Extended Bose–Hubbard model on the honeycomb bilayer at fixed chemical potential: moment bootstrap

Each site of the infinite honeycomb bilayer (one layer directly above the other) holds any number of bosons, n = b†b. A site has 3 in-plane bonds and 1 interlayer bond.
H = −Σ_in-plane (b_i†b_j + h.c.) − 3 Σ_interlayer (b_i†b_j + h.c.) + Σ_in-plane n_i n_j + 3 Σ_interlayer n_i n_j + 8 Σ n_i(n_i − 1) − 18 Σ n_i.
Bound e, the lowest energy per site over all particle numbers.

Bounds and proved ranges are rounded outwards (lower ends down, upper ends up). Gaps come from the rounded bounds.

For a first lower bound, dropping (b_i − b_j)†(b_i − b_j) ≥ 0 and n_i n_j ≥ 0 from every bond leaves 8n(n − 1) − 24n on each site. For n = 0, 1, 2, … this convex function starts 0, −24, −32, −24, 0, so e ≥ −32.

Trial states give the upper bounds −17.70 from a mean-field product with ⟨n⟩ = 1.33 and |⟨b⟩| = 0.99; −18.17 from a product of clusters of 4 sites.

The bootstrap works with the moments of a large periodic lattice's ground state, which stays a ground state when averaged over the space group, complex conjugation and the global phase. Let 1 be a neighbour of site 0 across an in-plane bond and 2 be a neighbour across an interlayer bond, and average over the choices. Then
e = −18⟨n⟩ + 8⟨b†²b²⟩ − 3⟨b₀†b₁⟩ − 3⟨b₀†b₂⟩ + (3/2)⟨n₀n₁⟩ + (3/2)⟨n₀n₂⟩.
Minimizing this under constraints that the ground state obeys gives a lower bound. For any operators O, the matrix ⟨O†O′⟩ is positive (positivity), and ⟨[H, O]⟩ = 0 (stationarity). As no O can lower the energy, the matrix G(O, O′) = ½⟨O†[H, O′] + O′†[H, O]⟩ is positive too (stability). For example,
G(b, b) = 18⟨n⟩ − 16⟨b†²b²⟩ + 3⟨b₀†b₁⟩ + 3⟨b₀†b₂⟩ − 3⟨n₀n₁⟩ − 3⟨n₀n₂⟩
G(b†, b†) = −18 + 20⟨n⟩ + 16⟨b†²b²⟩ − 3⟨b₀†b₁⟩ − 3⟨b₀†b₂⟩ + 3⟨n₀n₁⟩ + 3⟨n₀n₂⟩
G(n, n) = 3⟨b₀†b₁⟩ + 3⟨b₀†b₂⟩
G(b², b²) = 20⟨b†²b²⟩ − 32⟨b†³b³⟩ + 6⟨b₀†²b₀b₁⟩ + 6⟨b₀†²b₀b₂⟩ − 6⟨b₀†²b₁†b₀²b₁⟩ − 6⟨b₀†²b₂†b₀²b₂⟩
G(b†b², b†b²) = 2⟨b†²b²⟩ − 30⟨b†³b³⟩ − 16⟨b†⁴b⁴⟩ + 6⟨b₀†²b₀b₁⟩ + 6⟨b₀†²b₀b₂⟩ − 3⟨b₀†²b₁†b₀²b₁⟩ − 3⟨b₀†²b₂†b₀²b₂⟩ + 3⟨b₀†³b₀²b₁⟩ + 3⟨b₀†³b₀²b₂⟩ − 3⟨b₀†³b₁†b₀³b₁⟩ − 3⟨b₀†³b₂†b₀³b₂⟩
G(b†², b†²) = −40 + 136⟨n⟩ + 172⟨b†²b²⟩ + 32⟨b†³b³⟩ − 12⟨b₀†b₁⟩ − 12⟨b₀†b₂⟩ + 24⟨n₀n₁⟩ + 24⟨n₀n₂⟩ − 6⟨b₀†²b₀b₁⟩ − 6⟨b₀†²b₀b₂⟩ + 6⟨b₀†²b₁†b₀²b₁⟩ + 6⟨b₀†²b₂†b₀²b₂⟩
G(b, b†b²) = 2⟨b†²b²⟩ − 16⟨b†³b³⟩ + 3⟨b₀†²b₀b₁⟩ + 3⟨b₀†²b₀b₂⟩ − 3⟨b₀†²b₁†b₀²b₁⟩ − 3⟨b₀†²b₂†b₀²b₂⟩

The first rung is positivity for the operators 1, b₀², b₀³, and b, b† and n on site 0 and its 4 neighbours. Later rungs add stationarity and stability, which grow with the moments in use, and these groups of operators with their adjoints (not counting any that the first rung has):
hops (8 operators): b_i†b_j, n_j on bonds at site 0
far (48 operators): b within three steps
two-step (30 operators): b_i†b_k for two-step paths that contain site 0
cubics (42 operators): b_i, n_i b_i, n_i b_j, b_i†b_j² on the hops' bonds
pairs (17 operators): b_i², b_i b_j there
quartics (25 operators): b_i†²b_i², b_i†²b_i b_j, n_i n_j there
integers: ⟨O†(n₀ − m)(n₀ − m − 1)O′⟩ is positive, for m = 0…3 and O of degree 2 or less
Each dual certificate is checked in interval arithmetic. Its residual is controlled by a priori bounds ⟨b†ᵏbᵏ⟩ ≤ 2.5, 3.8, 4.2, 3.2, … for k = 1, 2, …, which follow from G(bᵏ, bᵏ) ≥ 0.

Each row keeps the earlier constraints. Where there was a choice, the first column shows the gap that each candidate would leave, and the best was taken. Gaps to −18.17 are relative to the size of the best trial state's hopping energy, which is 6.12.
gap if added | added | moments | largest matrix | e ≥ | gap | seconds (other candidates excluded)
– | first rung | 11 | 6 | −23.28 | 83% | 0.03
– | stationarity and stability | 27 | 6 | −23.28 | 83% | 0.03
hops 22%, far 83%, two-step 47%, cubics 36%, pairs 83%, quartics 64%, integers 63% | hops | 99 | 14 | −19.49 | 22% | 0.07
far 21%, two-step 16%, cubics 16%, pairs 17%, quartics 13%, integers 21% | quartics | 216 | 39 | −18.98 | 13% | 0.2
far 13%, two-step 10%, cubics 13%, pairs 13%, integers 13% | two-step | 281 | 69 | −18.78 | 10% | 0.3
far 9.8%, cubics 9.5%, pairs 10%, integers 9.6% | cubics | 608 | 69 | −18.75 | 9.5% | 1
far 7.5%, pairs 9.5%, integers 9.0% | far | 1325 | 69 | −18.63 | 7.5% | 7
pairs 7.5%, integers 7.4% | integers | 1336 | 69 | −18.62 | 7.4% | 8
– | pairs | 1336 | 69 | −18.62 | 7.4% | 8
The last rung has 99 stationarity equations. Its gap is 14% without stability, 10% without hops, 9.3% without cubics, 9.0% without quartics, 9.0% without far, 8.8% without two-step, 7.5% without integers and still 7.4% without stationarity or without pairs.

Some optimal moments of the first and last rungs follow. They are uncertified, and quantities at an optimum use their unrounded values. Extremizing a moment on the last rung, with the energy held below the best trial state's, proves a range for it. A dash marks a first-rung moment that isn't in e, or a range that wasn't calculated.
moment | first rung | last rung | proved range
⟨n⟩ | 1.45 | 1.35 | 1.21 to 1.48
⟨b†²b²⟩ | 0.66 | 0.85 | 0.56 to 1.12
⟨b₀†b₁⟩ | 1.45 | 0.96 | 0.63 to 1.13
⟨b₀†b₂⟩ | 1.455 | 1.127 | –
⟨n₀n₁⟩ | 2.116 | 1.761 | –
⟨b†³b³⟩ | – | 0.166 | –
At the last optimum, G(b, b†b²)² ≤ G(b, b) G(b†b², b†b²) reads 0.579² ≤ 6.67 × 3.15. The density is strictly between 1 and 2, which excludes a Mott insulator of integer filling. In all, −18.62 ≤ e ≤ −18.17. Fitted to the last rung's moments, the operator A ≈ b₀ + 1.1n₀b₀ − 0.27 Σ_in-plane b_j − 1.26 Σ_interlayer b_j + 0.019n₀ Σ_in-plane b_j + 0.25n₀ Σ_interlayer b_j + 0.0011 Σ_in-plane n_j b_j − 0.37 Σ_interlayer n_j b_j has ⟨A†A⟩ = 0.019 before rounding, against 1.4 for its first term alone, so its square is a nearly tight constraint.

With stationarity, stability, hops, quartics and two-step added, at other chemical potentials:
coefficient of Σ n | e ≥ | trial state's e | ⟨n⟩
−10 | −9.50 | −8.93 | 0.75 to 1.14
−14 | −13.76 | −13.19 | 0.94 to 1.32
−22 | −24.59 | −23.91 | 1.32 to 1.70
−26 | −31.15 | −30.41 | 1.51 to 1.88